The Neumann gap of a polyomino of 22 squares

· · · A · · · · ·
· · B C D · · · ·
· · · · E F G · ·
· · H · I · · · ·
J K L M N O P Q R
· · · · S T · · ·
· · · · U · · · ·
· · · · V · · · ·

With ∂ψ/∂n = 0 on the boundary of these 22 unit squares, the continuum −∇² has λ₁ = 0. Bound λ₂. Where does the comparison with a graph lose?

Bounds are rounded outwards (lower ones down, upper ones up). Widths come from the printed bounds.

Let m be the mean of ψ on a square. Over adjacent pairs, Σ(m − m′)² ≤ ∫|∇ψ|², and the variance within the squares is at most ∫|∇ψ|²/π². Adding the variances between and within them gives 1/λ₂ ≤ 1/a + 1/π², where a is the gap of the squares' graph Laplacian.

Dropping ST leaves a tree. Join every pair of squares by its path. By Cauchy–Schwarz, 22/a is at most the largest total length of the paths through one link.

link | smaller side | sizes | each side's summed distances to it | total length
IN | ABCDEFGI | 8, 14 | 19, 31 | 8×14 + 14×19 + 8×31 = 626
EI | ABCDEFG | 7, 15 | 12, 45 | 7×15 + 15×12 + 7×45 = 600
MN | HJKLM | 5, 17 | 8, 45 | 5×17 + 17×8 + 5×45 = 446
NO | OPQRT | 5, 17 | 7, 46 | 5×17 + 17×7 + 5×46 = 434
DE | ABCD | 4, 18 | 5, 63 | 4×18 + 18×5 + 4×63 = 414
LM | HJKL | 4, 18 | 4, 62 | 4×18 + 18×4 + 4×62 = 392
CD | ABC | 3, 19 | 2, 81 | 3×19 + 19×2 + 3×81 = 338
OP | PQR | 3, 19 | 3, 64 | 3×19 + 19×3 + 3×64 = 306
NS | SUV | 3, 19 | 3, 52 | 3×19 + 19×3 + 3×52 = 270
PQ | QR | 2, 20 | 1, 83 | 2×20 + 20×1 + 2×83 = 226
KL | JK | 2, 20 | 1, 81 | 2×20 + 20×1 + 2×81 = 222
SU | UV | 2, 20 | 1, 71 | 2×20 + 20×1 + 2×71 = 202
EF | FG | 2, 20 | 1, 69 | 2×20 + 20×1 + 2×69 = 198
QR | R | 1, 21 | 0, 103 | 21 + 103 = 124
AC | A | 1, 21 | 0, 101 | 21 + 101 = 122
BC | B | 1, 21 | 0, 101 | 21 + 101 = 122
JK | J | 1, 21 | 0, 101 | 21 + 101 = 122
UV | V | 1, 21 | 0, 91 | 21 + 91 = 112
FG | G | 1, 21 | 0, 89 | 21 + 89 = 110
HL | H | 1, 21 | 0, 83 | 21 + 83 = 104
OT | T | 1, 21 | 0, 69 | 21 + 69 = 90

So a ≥ 11/313 and λ₂ ≥ 0.0350. The full Laplacian has the diagonal (1, 1, 3, 2, 3, 2, 1, 1, 2, 1, 2, 3, 2, 4, 3, 2, 2, 1, 3, 2, 2, 1). With 0.0641 taken off it, the pivots are 0.936, 0.936, 0.799, 0.684, 1.47, 1.26, 0.141, 0.936, −1.17, 0.936, 0.867, 0.715, 0.536, 2.92, 2.59, 1.55, 1.29, 0.161, 2.50, 0.543, 1.07, 0.0020. Only I's is negative, so a > 0.0641 and λ₂ ≥ 0.0636. From above, try a bilinear ψ with these corner values:

  ·   ·   ·  22  22   ·   ·   ·   ·   ·
  ·   ·  23  22  20  18   ·   ·   ·   ·
  ·   ·  23  22  17  15  14  15   ·   ·
  ·   · −10 −11   8  10  14  15   ·   ·
−13 −13 −11  −9  −2  −2  −8 −10 −11 −12
−14 −13 −11  −8  −6  −6  −7 −10 −11 −12
  ·   ·   ·   ·  −8  −8  −7   ·   ·   ·
  ·   ·   ·   ·  −9  −9   ·   ·   ·   ·
  ·   ·   ·   ·  −9  −9   ·   ·   ·   ·

Summed from A to V, ∫|∇ψ|² = (16 + 6 + 96 + 78 + 310 + 76 + 6 + 12 + 736 + 4 + 24 + 40 + 160 + 96 + 112 + 40 + 6 + 6 + 24 + 10 + 6 + 0)/6 = 932/3, ∫ψ² = (16648 + 18228 + 14808 + 11064 + 5776 + 6352 + 7572 + 3786 + 808 + 6322 + 5196 + 3442 + 1480 + 624 + 1240 + 2776 + 3972 + 4764 + 1776 + 1768 + 2604 + 2916)/36 = 61961/18 and ∫ψ = 2. Without its mean, ψ gives λ₂ ≤ 0.0903. On triangles of diameter h, Crouzeix–Raviart elements with Liu's correction, and conforming linear ones, give these lower and upper bounds:

h | edges | lower | upper | width/upper | time
1 | 154 | 0.0699 | 0.0916 | 24% | 10 ms
1/2 | 572 | 0.0755 | 0.0844 | 11% | 20 ms
1/4 | 2200 | 0.0780 | 0.0816 | 4.4% | 50 ms
1/8 | 8624 | 0.0790 | 0.0805 | 1.9% | 0.4 s (also bounding λ₃ to λ₆)

Test each step on an accurate normalized trial state, of energy 0.07978 (uncertified). Its Σ(m − m′)² is 0.0651, which is 82% of that energy. Its means carry 99.4% of the norm, and their Rayleigh quotient on the graph is 0.0655, against a ≈ 0.0641. The largest jumps in m are 0.15 at EI, 0.13 at IN, 0.088 at DE and 0.058 at LM.